Sharing out the kinetic energy in H₇⁶⁺ as a piece of the body-centred cubic lattice

Nuclei 1–7, each of charge 1, are fixed at (0,2,1), (1,1,0), (1,3,0), (2,0,1), (2,2,1), (3,1,2) and (3,3,2), in units of 1.5/√3. An electron in ℝ³, at distances r₁, …, r₇ from them, has H = −½Δ − 1/r₁ − … − 1/r₇ in atomic units. How well do fragments of fewer than 7 nuclei bound its ground energy E from below?

Bounds are rounded outwards (lower ones down, upper ones up). Gaps, and the percentages of them closed, come from the printed bounds.

The point group is C₁, and no two sites are equivalent. The distances are
site | to 1 | to 2 | to 3 | to 4 | to 5 | to 6 | to 7
1 | 0 | 1.5 | 1.5 | 2.45 | 1.73 | 2.87 | 2.87
2 | 1.5 | 0 | 1.73 | 1.5 | 1.5 | 2.45 | 3
3 | 1.5 | 1.73 | 0 | 2.87 | 1.5 | 3 | 2.45
4 | 2.45 | 1.5 | 2.87 | 0 | 1.73 | 1.5 | 2.87
5 | 1.73 | 1.5 | 1.5 | 1.73 | 0 | 1.5 | 1.5
6 | 2.87 | 2.45 | 3 | 1.5 | 1.5 | 0 | 1.73
7 | 2.87 | 3 | 2.45 | 2.87 | 1.5 | 1.73 | 0

If H is an average of Hamiltonians with charges on fewer sites, E is at least the average of their ground energies, since H's ground state is a trial state for each of these fragments. Single atoms do best with charge 7 each and the weights 1/7, 1/7, 1/7, 1/7, 1/7, 1/7 and 1/7, which gives E ≥ −24.5. For more sites, a search with linear programs picks weights, and charges in steps of 0.5. Beyond pairs it skips some sets of sites, favouring the most spread out. Pairs are certified in spheroidal coordinates, larger fragments by Birman–Schwinger.

With nearest-neighbour pairs:
−½Δ − 3/r₁ − 4/r₂ (sites 1.5 apart) ≥ −10.03, weight 1/6
−½Δ − 3/r₁ − 4/r₃ (sites 1.5 apart) ≥ −10.03, weight 1/6
−½Δ − 4/r₂ − 3/r₄ (sites 1.5 apart) ≥ −10.03, weight 1/12
−½Δ − 4/r₃ − 3/r₅ (sites 1.5 apart) ≥ −10.03, weight 1/12
−½Δ − 3/r₄ − 4/r₆ (sites 1.5 apart) ≥ −10.03, weight 1/4
−½Δ − 3/r₅ − 4/r₇ (sites 1.5 apart) ≥ −10.03, weight 1/4
The charges add up: (1/6)(3) + (1/6)(3) = 1 on {1}; (1/6)(4) + (1/12)(4) = 1 on {2}; (1/6)(4) + (1/12)(4) = 1 on {3}; (1/12)(3) + (1/4)(3) = 1 on {4}; (1/12)(3) + (1/4)(3) = 1 on {5}; (1/4)(4) = 1 on {6}; (1/4)(4) = 1 on {7}. So E ≥ −(1/6)(10.03) − (1/6)(10.03) − (1/12)(10.03) − (1/12)(10.03) − (1/4)(10.03) − (1/4)(10.03) ≥ −10.03.

With all pairs:
−½Δ − 3.5/r₁ − 3.5/r₅ (sites 1.73 apart) ≥ −8.29, weight 1/7
−½Δ − 3.5/r₁ − 3.5/r₆ (sites 2.87 apart) ≥ −7.36, weight 1/7
−½Δ − 3.5/r₂ − 3.5/r₇ (sites 3 apart) ≥ −7.30, weight 2/7
−½Δ − 3.5/r₃ − 3.5/r₄ (sites 2.87 apart) ≥ −7.36, weight 1/7
−½Δ − 3.5/r₃ − 3.5/r₆ (sites 3 apart) ≥ −7.30, weight 1/7
−½Δ − 3.5/r₄ − 3.5/r₅ (sites 1.73 apart) ≥ −8.29, weight 1/7
The charges add up: (1/7)(3.5) + (1/7)(3.5) = 1 on {1}; (2/7)(3.5) = 1 on {2}; (1/7)(3.5) + (1/7)(3.5) = 1 on {3}; (1/7)(3.5) + (1/7)(3.5) = 1 on {4}; (1/7)(3.5) + (1/7)(3.5) = 1 on {5}; (1/7)(3.5) + (1/7)(3.5) = 1 on {6}; (2/7)(3.5) = 1 on {7}. So E ≥ −(1/7)(8.29) − (1/7)(7.36) − (2/7)(7.30) − (1/7)(7.36) − (1/7)(7.30) − (1/7)(8.29) ≥ −7.60.

With triples:
−½Δ − 2.5/r₁ − 2.5/r₄ − 2.5/r₅ (sites 2.45, 1.73, 1.73 apart) ≥ −6.23, weight 4/15
−½Δ − 2.5/r₁ − 2.5/r₅ − 2.5/r₆ (sites 1.73, 2.87, 1.5 apart) ≥ −6.42, weight 2/15
−½Δ − 2/r₂ − 2/r₃ − 2/r₆ (sites 1.73, 2.45, 3 apart) ≥ −4.20, weight 1/6
−½Δ − 2.5/r₂ − 2.5/r₃ − 2.5/r₇ (sites 1.73, 3, 2.45 apart) ≥ −5.80, weight 2/15
−½Δ − 2.5/r₂ − 2.5/r₆ − 2.5/r₇ (sites 2.45, 3, 1.73 apart) ≥ −5.80, weight 2/15
−½Δ − 2/r₃ − 2/r₄ − 2/r₇ (sites 2.87, 2.45, 2.87 apart) ≥ −3.68, weight 1/6
The charges add up: (4/15)(2.5) + (2/15)(2.5) = 1 on {1}; (1/6)(2) + (2/15)(2.5) + (2/15)(2.5) = 1 on {2}; (1/6)(2) + (2/15)(2.5) + (1/6)(2) = 1 on {3}; (4/15)(2.5) + (1/6)(2) = 1 on {4}; (4/15)(2.5) + (2/15)(2.5) = 1 on {5}; (2/15)(2.5) + (1/6)(2) + (2/15)(2.5) = 1 on {6}; (2/15)(2.5) + (2/15)(2.5) + (1/6)(2) = 1 on {7}. So E ≥ −(4/15)(6.23) − (2/15)(6.42) − (1/6)(4.20) − (2/15)(5.80) − (2/15)(5.80) − (1/6)(3.68) ≥ −5.38.

With quadruples:
−½Δ − 2/r₁ − 2/r₄ − 2/r₅ − 0.5/r₇ (sites 2.45, 1.73, 2.87, 1.73, 2.87, 1.5 apart) ≥ −4.83, weight 1/2
−½Δ − 2/r₂ − 2/r₃ − 2/r₆ − 1.5/r₇ (sites 1.73, 2.45, 3, 3, 2.45, 1.73 apart) ≥ −4.80, weight 1/2
The charges add up: (1/2)(2) = 1 on {1}; (1/2)(2) = 1 on {2}; (1/2)(2) = 1 on {3}; (1/2)(2) = 1 on {4}; (1/2)(2) = 1 on {5}; (1/2)(2) = 1 on {6}; (1/2)(0.5) + (1/2)(1.5) = 1 on {7}. So E ≥ −(1/2)(4.83) − (1/2)(4.80) ≥ −4.82.

All 7 nuclei together, with 7 Sturmian shells each, give −4.318 ≤ E ≤ −4.298 in 1.7 s. Gaps are measured from −4.298.
fragments | site sets tried | lower | gap/(−E) | previous gap closed | added time
atoms | 7 | −24.5 | 470% | – | –
nearest-neighbour pairs | 8 | −10.03 | 133% | 72% | 0.6 s
all pairs | 21 | −7.60 | 77% | 42% | 0.5 s
triples | 11 | −5.38 | 25% | 67% | 13 s
quadruples | 9 | −4.82 | 12% | 52% | 29 s

By weight, the chosen pairs are 2.60 apart, against 2.08 over all 21 pairs. Searching again without one pair takes −7.60 to −7.71 for {2,7}, −7.67 for {1,5}, −7.67 for {3,6}, −7.64 for {4,5}, −7.63 for {1,6} and −7.63 for {3,4}. The pair bound lets each fragment choose its own state, with these uncertified moments:
state | ⟨−½Δ⟩ | ⟨1/r⟩ at 1 | ⟨1/r⟩ at 2 | ⟨1/r⟩ at 3 | ⟨1/r⟩ at 4 | ⟨1/r⟩ at 5 | ⟨1/r⟩ at 6 | ⟨1/r⟩ at 7
{1,5}, charges 3.5, 3.5 | 5.63 | 1.99 | – | – | – | 1.99 | – | –
{1,6}, charges 3.5, 3.5 | 6.08 | 1.92 | – | – | – | – | 1.92 | –
{2,7}, charges 3.5, 3.5 | 6.10 | – | 1.91 | – | – | – | – | 1.91
{3,4}, charges 3.5, 3.5 | 6.08 | – | – | 1.92 | 1.92 | – | – | –
{3,6}, charges 3.5, 3.5 | 6.10 | – | – | 1.91 | – | – | 1.91 | –
{4,5}, charges 3.5, 3.5 | 5.63 | – | – | – | 1.99 | 1.99 | – | –
all 7 | 0.92 | 0.687 | 0.847 | 0.687 | 0.668 | 1.17 | 0.632 | 0.538
On average they pay 5.96 of kinetic energy for 13.6 of attraction, where the real state pays 0.92 for 5.2.

The nuclei repel by at least 10.92, so the −10.03 from nearest-neighbour pairs, unlike the atoms' bound, puts this geometry above −0.5, the energy of hydrogen and 6 distant bare nuclei.